Delsarte–Yudin bounds for 57 particles on the sphere S² with the Yukawa repulsion exp(−3r)/r

N = 57 classical particles lie on the unit sphere in ℝ³, and r is the chord between two. The energy E sums exp(−3r)/r over all 1596 pairs, and E₀ is its minimum.

Bounds are rounded outwards (lower ones down, upper ones up). Gaps come from the printed bounds, and shares of the gap are rounded so that they add up.

Write exp(−3r)/r as f(t), with t = x·y = 1 − r²/2. The zonal polynomials of S² are P₁ = t, P₂ = (3t² − 1)/2, P₃ = (5t³ − 3t)/2, P₄ = (35t⁴ − 30t² + 3)/8, P₅ = (63t⁵ − 70t³ + 15t)/8, P₆ = (231t⁶ − 315t⁴ + 105t² − 5)/16, P₇ = (429t⁷ − 693t⁵ + 315t³ − 35t)/16, … By the addition theorem, each structure factor S_k = 1 + (2/57) Σ_pairs P_k(t) is a sum of squares. For h = Σ c_k P_k,
E = 1624.5 c₀ − 28.5 h(1) + Σ_pairs (f − h) + 28.5 Σ_(k≥1) c_k S_k,
so E₀ ≥ 1624.5 c₀ − 28.5 h(1) if h ≤ f and c₁, c₂, … ≥ 0.

Where should h touch f? The uniform moments are ⟨t^j⟩ = 0, 1/3, 0, 1/5, 0, 1/7, 0, 1/9, 0, … If S₁ to S_m vanished, a particle's 56 partners would have Σ t^j = 57⟨t^j⟩ − 1 = −1, 18, −1, 52/5, −1, 50/7, −1, 16/3, −1, … up to j = m. Rule m, the Gauss or Radau quadrature for these sums, puts w partners at each root t of a polynomial. As f's derivatives are nonnegative, its Hermite interpolant there is an h ≤ f. Each has c_k ≥ 0, and proves E₀ ≥ 28.5 Σ w f. The last column is the rule's own 1 + Σ w P_(m+1)(t), which no real configuration can make negative. The table skips some m, and its entries are calculated from the unrounded t and w.
m | polynomial | t (w) | f(t) | lower bound | S_(m+1)
1 | 56t + 1 | −0.018 (56) | 0.009699 | 15.4 | −27
2 | (t + 1)(55t − 17) | −1 (13.99), 0.309 (42.01) | 0.001239, 0.02502 | 30.4 | −29
3 | 53t² + 2t − 17 | −0.586 (27.95), 0.548 (28.05) | 0.002687, 0.06064 | 50.6 | −20
4 | (t + 1)(85t² − 30t − 17) | −1 (6.2), −0.304 (28.62), 0.657 (21.17) | 0.001239, 0.004870, 0.1008 | 64.9 | −21
7 | 1435t⁴ + 140t³ − 1170t² − 60t + 111 | −0.865 (9.65), −0.357 (18.1), 0.305 (18.15), 0.819 (10.1) | 0.001578, 0.004329, 0.02472, 0.2739 | 94.2 | −13
10 | (t + 1)(2079t⁵ − 525t⁴ − 1890t³ + 350t² + 315t − 25) | −1 (1.51), −0.812 (8.7), −0.418 (13.23), 0.076 (14.28), 0.541 (11.69), 0.866 (6.59) | 0.001239, 0.001739, 0.003797, 0.01245, 0.05890, 0.4083 | 103.27 | −8.7
12 | (t + 1)(2145t⁶ − 66t⁵ − 2475t⁴ + 60t³ + 675t² − 10t − 25) | −1 (1.03), −0.870 (6.09), −0.586 (9.82), −0.201 (11.8), 0.217 (11.72), 0.597 (9.63), 0.874 (5.91) | 0.001239, 0.001563, 0.002682, 0.006166, 0.01873, 0.07546, 0.4411 | 104.442 | −0.96
13 | 3432t⁷ + 3003t⁶ − 4158t⁵ − 3465t⁴ + 1260t³ + 945t² − 70t − 35 | −0.977 (1.89), −0.841 (5.99), −0.564 (9.57), −0.188 (11.55), 0.223 (11.55), 0.599 (9.55), 0.874 (5.9) | 0.001290, 0.001648, 0.002804, 0.006361, 0.01907, 0.07600, 0.4418 | 104.460 | 11
At m = 14, the rule has a root outside (−1, 1). Rule 13 has S₁₅ = 5.9, S₁₆ = −7.3, S₁₇ = 1.5, S₁₈ = −0.81, S₁₉ = 0.68.

For an explicit h of degree 7, round the nodes to −0.9, −0.9, −0.4, −0.4, 0.3, 0.3, 0.8, 0.8 (doubled where h is tangent). Calculated unrounded and shown to 4 decimals, f's divided differences are
order 0: 0.0015, 0.0015, 0.0039, 0.0039, 0.0243, 0.0243, 0.2371, 0.2371
order 1: 0.0027, 0.0049, 0.0085, 0.0291, 0.0789, 0.4257, 1.7175
order 2: 0.0045, 0.0071, 0.0294, 0.0712, 0.6935, 2.5837
order 3: 0.0051, 0.0186, 0.0598, 0.5185, 3.7805
order 4: 0.0112, 0.0344, 0.3823, 2.7183
order 5: 0.0193, 0.2047, 1.9467
order 6: 0.109, 1.0247
order 7: 0.5386
h = 0.0015 + 0.0027(t + 0.9) + 0.0045(t + 0.9)² + 0.0051(t + 0.9)²(t + 0.4) + 0.0112(t + 0.9)²(t + 0.4)² + 0.0193(t + 0.9)²(t + 0.4)²(t − 0.3) + 0.109(t + 0.9)²(t + 0.4)²(t − 0.3)² + 0.5386(t + 0.9)²(t + 0.4)²(t − 0.3)²(t − 0.8)
= 0.0062 + 0.0304t + 0.1196t² + 0.0387t³ − 0.3956t⁴ − 0.1181t⁵ + 0.7554t⁶ + 0.5386t⁷
= 0.0748 + 0.1826 P₁ + 0.2134 P₂ + 0.1915 P₃ + 0.145 P₄ + 0.0955 P₅ + 0.0523 P₆ + 0.0201 P₇.
Here f − h = (t + 0.9)²(t + 0.4)²(t − 0.3)²(t − 0.8)² f⁽⁸⁾(ξ)/40320 ≥ 0, h(1) = 0.9752 and E₀ ≥ 93.

Rule 13 violates S₁₆ ≥ 0. Linear programs go further, with h ≤ f proved in interval arithmetic.
degree | k > 13 held at S_k ≈ 0 | nearest shells t (w) with w ≥ 0.01, uncertified | lower bound | next S_k ≤ −0.002 (k ≤ 36) | seconds
16 | 16 | 0.229 (11.26), 0.6 (9.5), 0.874 (5.89) | 104.468 | S₁₇ = −3.4 | 0.1
17 | 15, 16, 17 | 0.244 (10.18), 0.601 (9.39), 0.874 (5.88) | 104.479 | S₁₈ = −3.6 | 0.1
18 | 16, 17, 18 | 0.312 (5.57), 0.606 (9.05), 0.874 (5.85) | 104.510 | S₁₉ = −3.0 | 0.1
19 | 15, 16, 17, 18, 19 | 0.387 (3.45), 0.612 (8.59), 0.875 (5.83) | 104.532 | S₂₀ = −3.7 | 0.1
36 | 15, 16, 17, 18, 19, 20, 21, 22, 23, 26, 27, 30, 31, 32, 33, 34, 35, 36 | 0.533 (4.85), 0.64 (5.39), 0.875 (5.76) | 104.582 | – | 0.2

The best of 1000 numerical descents has, numerically, the point group D3, 10 kinds of site and the Delaunay coordinations 5 (×12), 6 (×45), with t from −0.996 to 0.894. Its verified energy gives 104.582 ≤ E₀ ≤ 105.006. Relative to the upper bound, the gap is 85% at degree 1, 71% at 2, 52% at 3, 38% at 4, 10% at 7, 1.7% at 10, 0.54% at 12, 0.52% at 13, 0.51% at 16, 0.50% at 17, 0.47% at 18, 0.45% at 19 and 0.40% at 36.

Of the remaining gap of 0.424, Σ (f − h) supplies 49.6% (all shares are uncertified, and from unrounded values). Here the trial's pairs are assigned to the relaxed optimum's nearest shell in t, for the first 7 of 16:
r | partners, relaxed | partners, trial | share of gap
0.499 | 5.76 | 5.79 | 45.9%
0.849 | 5.39 | 4.95 | 3.5%
0.967 | 4.85 | 4.84 | 0.1%
1.102 | 0.071 | 1.47 | under 0.1%
1.241 | 9.06 | 6.95 | 0.1%
1.375 | 3.44 | 5.26 | under 0.1%
1.518 | 2.08 | 2.63 | under 0.1%
The S_k supply 50.4%, with 24.9% from those that the next table leaves out. Forbidding P_k at degree 36 adds the last column to the relative gap. A 0 means zero within the solvers' tolerance.
k | c_k | relaxed S_k | trial S_k | share of gap | loss
1 | 0.239 | 0 | 0 | 0% | 96%
2 | 0.297 | 0 | 0.00028 | 0.5% | 80%
11 | 0.00913 | 0 | 0.0098 | 0.6% | 1.1%
12 | 0.00246 | 0 | 0.16 | 2.7% | 0.19%
13 | 0 | 1.7 | 4.4 | 0% | 0
14 | 0 | 10 | 4.9 | 0% | 0
15 | 0.00100 | 0 | 1.3 | 8.6% | 0.020%
16 | 0.00200 | 0 | 0.65 | 8.8% | 0.061%
17 | 0.00251 | 0 | 0.25 | 4.3% | 0.049%

No slack term can exceed the gap, so a ground state has every r ≥ 0.27 (by interval bounds on the last f − h; the trial's least is 0.461) and S₁ ≤ 0.424/(28.5c₁) ≤ 0.063, or |Σx| ≤ 1.9.